Bounding H² instead of H: a multi-spin Ising model in a transverse field on a bow tie

Each site has a spin ½ with Pauli matrices X, Y, Z, and a string is a product of these. Enclose the lowest eigenvalue E₀ of
  (a) H = Z₁Z₂Z₃ + Z₃Z₄Z₅ − 2X₁ − 2X₂ − 2X₃ − 2X₄ − 2X₅
  (b) H = 3Z₁Z₂Z₃ + 3Z₃Z₄Z₅ − 2X₁ − 2X₂ − 2X₃ − 2X₄ − 2X₅

Bounds are rounded outwards (lower ones down, upper ones up). Percentages come from the rounded numbers as printed.

(a) A sum Σ aP of mutually anticommuting strings squares to Σ a², so it is at least −√(Σ a²). Splitting the terms into such groups,
  −2X₃ + Z₁Z₂Z₃ ≥ −√(4 + 1) = −√5
  −2X₅ + Z₃Z₄Z₅ ≥ −√(4 + 1) = −√5
  −2X₁ − 2X₂ − 2X₄ ≥ −6 (term by term)
and E₀ ≥ −6 − 2√5 ≥ −10.4722.

In H², only commuting pairs leave cross terms:
  2(Z₁Z₂Z₃)(Z₃Z₄Z₅) = 2Z₁Z₂Z₄Z₅
  2(Z₁Z₂Z₃)(−2X₄) = −4Z₁Z₂Z₃X₄
  2(Z₁Z₂Z₃)(−2X₅) = −4Z₁Z₂Z₃X₅
  2(Z₃Z₄Z₅)(−2X₁) = −4X₁Z₃Z₄Z₅
  2(Z₃Z₄Z₅)(−2X₂) = −4X₂Z₃Z₄Z₅
  2(−2X₁)(−2X₂) = 8X₁X₂
  2(−2X₁)(−2X₃) = 8X₁X₃
  2(−2X₁)(−2X₄) = 8X₁X₄
  2(−2X₁)(−2X₅) = 8X₁X₅
  2(−2X₂)(−2X₃) = 8X₂X₃
  2(−2X₂)(−2X₄) = 8X₂X₄
  2(−2X₂)(−2X₅) = 8X₂X₅
  2(−2X₃)(−2X₄) = 8X₃X₄
  2(−2X₃)(−2X₅) = 8X₃X₅
  2(−2X₄)(−2X₅) = 8X₄X₅
So H² = 22 + 2Z₁Z₂Z₄Z₅ − 4Z₁Z₂Z₃X₄ − 4Z₁Z₂Z₃X₅ − 4X₁Z₃Z₄Z₅ − 4X₂Z₃Z₄Z₅ + 8X₁X₂ + 8X₁X₃ + 8X₁X₄ + 8X₁X₅ + 8X₂X₃ + 8X₂X₄ + 8X₂X₅ + 8X₃X₄ + 8X₃X₅ + 8X₄X₅.

Grouping again,
  8X₂X₄ − 4X₁Z₃Z₄Z₅ ≤ √(64 + 16) = 4√5
  8X₃X₄ − 4Z₁Z₂Z₃X₄ + 2Z₁Z₂Z₄Z₅ ≤ √(64 + 16 + 4) = 2√21
  8X₂X₅ − 4X₂Z₃Z₄Z₅ ≤ √(64 + 16) = 4√5
  8X₃X₅ − 4Z₁Z₂Z₃X₅ ≤ √(64 + 16) = 4√5
  8X₁X₂ + 8X₁X₃ + 8X₂X₃ + 8X₁X₄ + 8X₁X₅ + 8X₄X₅ ≤ 48 (term by term)
Thus H² ≤ 70 + 12√5 + 2√21 and E₀ ≥ −10.2956.

For an upper bound, start from the state with X₁ = X₂ = X₃ = X₄ = X₅ = 1. With c = cos θ and s = sin θ, U = exp(iθG/2) has U†PU = cP + i·sPG if P anticommutes with G. Apply U in turn for
  G = Z₁Z₂Y₃, c₁ = 40/41, s₁ = −9/41
  G = Z₃Z₄Y₅, c₂ = 40/41, s₂ = −9/41
Only products of the fixed strings have nonzero means in the starting state, so ⟨Z₁Z₂Z₃⟩ = s₁ = −9/41, ⟨Z₃Z₄Z₅⟩ = s₂ = −9/41, ⟨X₁⟩ = ⟨X₂⟩ = c₁ = 40/41, ⟨X₃⟩ = c₁c₂ = 1600/1681, ⟨X₄⟩ = ⟨X₅⟩ = c₂ = 40/41. This gives ⟨H⟩ = −9/41 − 9/41 − 2·(40/41) − 2·(40/41) − 2·(1600/1681) − 2·(40/41) − 2·(40/41) ≤ −10.1475.

Hence −10.2956 ≤ E₀ ≤ −10.1475, a gap of 1.5% of the trial energy's depth below the spectrum's mean (at 0). Numerically (uncertified) E₀ ≈ −10.1661, so the lower bound has 87% of the slack.

(b) Grouping the terms,
  −2X₃ + 3Z₁Z₂Z₃ ≥ −√(4 + 9) = −√13
  −2X₅ + 3Z₃Z₄Z₅ ≥ −√(4 + 9) = −√13
  −2X₁ − 2X₂ − 2X₄ ≥ −6 (term by term)
and E₀ ≥ −6 − 2√13 ≥ −13.2112.

The cross terms are
  2(3Z₁Z₂Z₃)(3Z₃Z₄Z₅) = 18Z₁Z₂Z₄Z₅
  2(3Z₁Z₂Z₃)(−2X₄) = −12Z₁Z₂Z₃X₄
  2(3Z₁Z₂Z₃)(−2X₅) = −12Z₁Z₂Z₃X₅
  2(3Z₃Z₄Z₅)(−2X₁) = −12X₁Z₃Z₄Z₅
  2(3Z₃Z₄Z₅)(−2X₂) = −12X₂Z₃Z₄Z₅
  2(−2X₁)(−2X₂) = 8X₁X₂
  2(−2X₁)(−2X₃) = 8X₁X₃
  2(−2X₁)(−2X₄) = 8X₁X₄
  2(−2X₁)(−2X₅) = 8X₁X₅
  2(−2X₂)(−2X₃) = 8X₂X₃
  2(−2X₂)(−2X₄) = 8X₂X₄
  2(−2X₂)(−2X₅) = 8X₂X₅
  2(−2X₃)(−2X₄) = 8X₃X₄
  2(−2X₃)(−2X₅) = 8X₃X₅
  2(−2X₄)(−2X₅) = 8X₄X₅
So H² = 38 + 18Z₁Z₂Z₄Z₅ − 12Z₁Z₂Z₃X₄ − 12Z₁Z₂Z₃X₅ − 12X₁Z₃Z₄Z₅ − 12X₂Z₃Z₄Z₅ + 8X₁X₂ + 8X₁X₃ + 8X₁X₄ + 8X₁X₅ + 8X₂X₃ + 8X₂X₄ + 8X₂X₅ + 8X₃X₄ + 8X₃X₅ + 8X₄X₅.

Grouping again,
  8X₂X₄ − 12Z₁Z₂Z₃X₄ ≤ √(64 + 144) = 4√13
  8X₁X₅ − 12X₁Z₃Z₄Z₅ ≤ √(64 + 144) = 4√13
  8X₂X₅ − 12X₂Z₃Z₄Z₅ ≤ √(64 + 144) = 4√13
  8X₃X₅ − 12Z₁Z₂Z₃X₅ + 18Z₁Z₂Z₄Z₅ ≤ √(64 + 144 + 324) = 2√133
  8X₁X₂ + 8X₁X₃ + 8X₂X₃ + 8X₁X₄ + 8X₃X₄ + 8X₄X₅ ≤ 48 (term by term)
Thus H² ≤ 86 + 12√13 + 2√133 and E₀ ≥ −12.3423.

For an upper bound, start from the state with X₁ = X₂ = X₃ = X₄ = X₅ = 1. Apply U in turn for
  G = Y₃Z₄Z₅, c₁ = 15/17, s₁ = −8/17
  G = Z₁Y₂Z₃, c₂ = 15/17, s₂ = −8/17
Then ⟨Z₁Z₂Z₃⟩ = s₂ = −8/17, ⟨Z₃Z₄Z₅⟩ = s₁ = −8/17, ⟨X₁⟩ = ⟨X₂⟩ = c₂ = 15/17, ⟨X₃⟩ = c₁c₂ = 225/289, ⟨X₄⟩ = ⟨X₅⟩ = c₁ = 15/17. This gives ⟨H⟩ = 3·(−8/17) + 3·(−8/17) − 2·(15/17) − 2·(15/17) − 2·(225/289) − 2·(15/17) − 2·(15/17) = −3306/289 ≤ −11.4394.

Hence −12.3423 ≤ E₀ ≤ −11.4394, a gap of 7.9% of the trial energy's depth below the spectrum's mean (at 0). Numerically E₀ ≈ −11.4495, so the lower bound has 99% of the slack.